Replacing the long-range repulsion in a C₁₂H₁₂ non-Kekulé diradical with one square by a short-range lower bound

The molecule is C₁₂H₁₂, with the SMILES [CH2]C(=C)C(C([CH2])=C)=C1C=CC1=C. Its 12 carbons, numbered in that order, have one π orbital each, and the 12 bonds are 1–2–3, 4–5–6, 8–9–10–11–12, 2–4, 4–8, 5–7 and 8–11. The Hamiltonian is H = −t Σ hᵢⱼ + U Σ nᵢ↑nᵢ↓ + Σ Vᵢⱼ(nᵢ − 1)(nⱼ − 1), where hᵢⱼ = Σσ (c†ᵢσ cⱼσ + h.c.) hops along a bond. Here t = 2.4 eV and U = 11.26 eV. The geometry is idealized as flat, with bonds of 1.4 Å, regular rings, radial bonds from the rings and 120° angles in the chains; 1–2–4–5, 2–4–5–7 and 2–4–8–9 are trans. The last sum has each pair of atoms once. At r Å apart, Vᵢⱼ is Ohno's form U/√(1 + (Ur/14.4)²) rounded to 0.01 eV, which at the shortest distances gives 7.59 eV at 1.40 Å, 6.11 eV at 1.98 Å and 5.31 eV at 2.39 Å.

E₀ is the lowest energy of this finite Pariser–Parr–Pople model with 12 π electrons. How much of the repulsion can a short-range model keep, while staying below it as an operator?

Bounds are rounded outwards (lower ones down, upper ones up), and the uniform repulsion W is rounded down. Errors come from the printed numbers.

Up to one-body terms the repulsion is ½Σᵢⱼ Vᵢⱼnᵢnⱼ, with Vᵢᵢ = U. Some of its rows are:
atom 1: 11.26, 7.59, 5.25, 5.25, 3.67, 3.28, 2.87, 4.68, 3.30, 3.31, 4.70, 5.31
atom 2: 7.59, 11.26, 7.59, 7.59, 5.25, 4.68, 3.67, 5.25, 3.60, 3.24, 4.30, 4.06
atom 3: 5.25, 7.59, 11.26, 5.25, 4.68, 5.25, 3.28, 3.67, 2.79, 2.50, 3.08, 2.99
atom 4: 5.25, 7.59, 5.25, 11.26, 7.59, 5.25, 5.25, 7.59, 4.99, 3.98, 4.99, 3.98
atom 5: 3.67, 5.25, 4.68, 7.59, 11.26, 7.59, 7.59, 5.25, 4.30, 3.24, 3.60, 2.93
atom 6: 3.28, 4.68, 5.25, 5.25, 7.59, 11.26, 5.25, 3.67, 3.08, 2.50, 2.79, 2.44

Put xᵢ = nᵢ − 1, so that Σxᵢ = 0; all eigenvalues below are on such neutral vectors. If V − W is positive semidefinite on them, dropping ½x·(V − W)x can only lower the energy. This is Onsager's argument, and it leaves the repulsion W and a one-body potential. The simpler model's ground state, tried in the full H, also gives an upper bound. A uniform on-site W can be as large as V's least eigenvalue, 1.612 eV, whose charge pattern is (0.13, −0.34, 0.09, 0.52, −0.31, 0.08, 0.08, −0.49, 0.22, −0.19, 0.36, −0.15). With W = 1.61 eV, the dropped term's mean in H's numerical ground state is spread over V's eigenvectors as follows.

eigenvalue v | ⟨x²⟩ along it | ½(v − 1.61)⟨x²⟩
1.612 | 0.6984 | 0.001
2.117 | 0.5380 | 0.136
2.488 | 0.5560 | 0.244
3.303 | 0.4963 | 0.420
3.859 | 0.4891 | 0.550
4.707 | 0.2524 | 0.391
5.892 | 0.2340 | 0.501
7.146 | 0.2219 | 0.614
8.201 | 0.1712 | 0.564
13.857 | 0.0682 | 0.418
18.592 | 0.0693 | 0.588

A small semidefinite program then chooses, for each of three ranges, a W that is positive semidefinite on neutral vectors and makes that mean nearly least, and V − W ⪰ 0 is checked exactly after rounding. The longest-ranged W is not shown. The table has each entry where some W isn't 0.

atom or pair | V | W on-site | W up to one bond
1 | 11.26 | 3.26 | 4.33
2 | 11.26 | 0.82 | 4.66
3 | 11.26 | 3.94 | 4.57
4 | 11.26 | 1.89 | 4.02
5 | 11.26 | 0.46 | 3.89
6 | 11.26 | 4.81 | 4.83
7 | 11.26 | 5.42 | 4.72
8 | 11.26 | 1.19 | 3.78
9 | 11.26 | 1.99 | 4.25
10 | 11.26 | 3.47 | 4.47
11 | 11.26 | 0.03 | 3.59
12 | 11.26 | 4.53 | 4.83
1–2 | 7.59 | 0 | 1.63
2–3 | 7.59 | 0 | 1.64
2–4 | 7.59 | 0 | 1.27
4–5 | 7.59 | 0 | 1.15
4–8 | 7.59 | 0 | 1.16
5–6 | 7.59 | 0 | 1.30
5–7 | 7.59 | 0 | 1.22
8–9 | 7.59 | 0 | 1.01
8–11 | 7.59 | 0 | 0.82
9–10 | 7.59 | 0 | 1.30
10–11 | 7.59 | 0 | 0.82
11–12 | 7.59 | 0 | 1.32

Each interacting model's energy is certified by Barta's inequality in Lieb's cone of spin-reflection-positive states, in about 16 s. The best determinant found, with Sᶻ = 1, gives −21.919 eV, which is 1.441 eV above the last row's upper bound. Errors are measured from that bound, as shares of this correlation energy.

W | largest eigenvalue of V − W | dropped term's mean in H's state | Σ⟨nᵢ↑nᵢ↓⟩ in the simpler model | E₀ ≥ | E₀ ≤ | lower bound's error
none (Hartree) | 18.59 | 7.482 | degenerate | −32.859 | – | 659%
uniform on-site | 16.98 | 4.427 | 2.41 | −28.704 | −22.140 | 371%
on-site | 16.23 | 3.116 | 2.18 | −26.989 | −22.698 | 252%
up to one bond | 12.28 | 1.606 | 2.08 | −25.143 | −23.142 | 124%
up to two bonds | 7.13 | 0.897 | 2.00 | −24.331 | −23.273 | 67%
all of V | 0.00 | 0.000 | 1.90 | −23.361 | −23.360 | –

Cutting V off in the fluctuations x, while keeping the one-body potential, isn't safe. Taking U alone or U and the bonds' Vᵢⱼ as W leaves least eigenvalues of −9.65 and −11.18 eV in V − W, and gives energies of about −13.699 and −31.255 eV, the first of which is above E₀.